A ring of 16 squares around 1/6 of a flux quantum

· A B C D ·
· E ○ ○ F G
H I ○ ○ J ·
K L M N O ·
· · · P · ·

A flux f = 1/6 threads the hole ○, and the lettered unit squares are field-free, with Neumann walls. Bound the lowest eigenvalue λ₁ of the continuum magnetic Laplacian.

Bounds, including those on the difference between two levels, are rounded outwards (lower ones down, upper ones up). Gaps and that difference come from the printed bounds.

For an upper bound, let ψ have constant modulus, and let its phase change only across the strips from the hole to the outside: B, C, E, J and M of length 1; FG, HI and NP of length 2. They add like resistors, to Σ1/length = 13/2, so λ₁ ≤ (π/3)²/(16×13/2) ≤ 0.0106.

From below, split ψ into its means on the squares and a remainder, which costs at least π². That gives 1/λ₁ ≤ 1/a + 1/π², where a is the lowest level of the squares' graph Laplacian, with the phase π/3 on LM. Less 0.00581, that matrix has these Gaussian pivots:

square | neighbours | diagonal | pivot
A | B E | 1.99419 | 1.994
B | A C | 1.99419 | 1.493
C | B D | 1.99419 | 1.324
D | C F | 1.99419 | 1.239
E | A I | 1.99419 | 1.187
F | D G J | 2.99419 | 2.152
G | F | 0.99419 | 0.529
H | I K | 1.99419 | 1.994
I | E H L | 2.99419 | 1.624
J | F O | 1.99419 | 1.108
K | H L | 1.99419 | 1.336
L | I K M | 2.99419 | 1.081
M | L N | 1.99419 | 1.069
N | M O P | 2.99419 | 2.059
O | J N | 1.99419 | 0.519
P | N | 0.99419 | 4.8×10⁻⁵

All 16 are positive, so a > 0.00581 and λ₁ ≥ 0.00580. On Crouzeix–Raviart triangles of diameter h:

h | edges | Liu's bound | linear Ritz | gap/Ritz | time
1 | 111 | 0.00632 | 0.00790 | 20% | 20 ms
1/2 | 414 | 0.00672 | 0.00736 | 8.7% | 40 ms
1/4 | 1596 | 0.00690 | 0.00716 | 3.6% | 70 ms
1/8 | 6264 | 0.006977 | 0.007078 | 1.4% | 0.2 s

Given Liu's bound on a higher level, Lehmann–Goerisch with quartic elements encloses two.

f | graph bound | given | λ₁ | λ₂ | strips' bound
1/12 | 0.00144 | λ₃ ≥ 0.296 | 0.001760 to 0.001761 | 0.1932 to 0.1933 | π²/3744 ≤ 0.00264
1/6 | 0.00580 | λ₃ ≥ 0.328 | 0.007027 to 0.007028 | 0.1662 to 0.1663 | π²/936 ≤ 0.0106
1/4 | 0.0129 | λ₃ ≥ 0.365 | 0.01574 to 0.01575 | 0.1377 to 0.1378 | π²/416 ≤ 0.0238
1/3 | 0.0228 | λ₃ ≥ 0.402 | 0.02779 to 0.02780 | 0.1107 to 0.1108 | π²/234 ≤ 0.0422
5/12 | 0.0350 | λ₃ ≥ 0.435 | 0.04276 to 0.04277 | 0.08659 to 0.08660 | 25π²/3744 ≤ 0.0660
1/2 | 0.0451 | λ₃ ≥ 0.451 | 0.05529 to 0.05530 | 0.07096 to 0.07097 | π²/104 ≤ 0.0950

At f = 1/2 they avoid crossing by 0.0156 to 0.0157, and the lower quartic state has these probabilities, in percent and uncertified:

   ·  3.4  1.3  0.1  0.5    ·
   ·  6.1    ○    ○  2.0  2.2
10.6  9.5    ○    ○  4.6    ·
11.3 11.0 10.6  9.3  7.4    ·
   ·    ·    · 10.1    ·    ·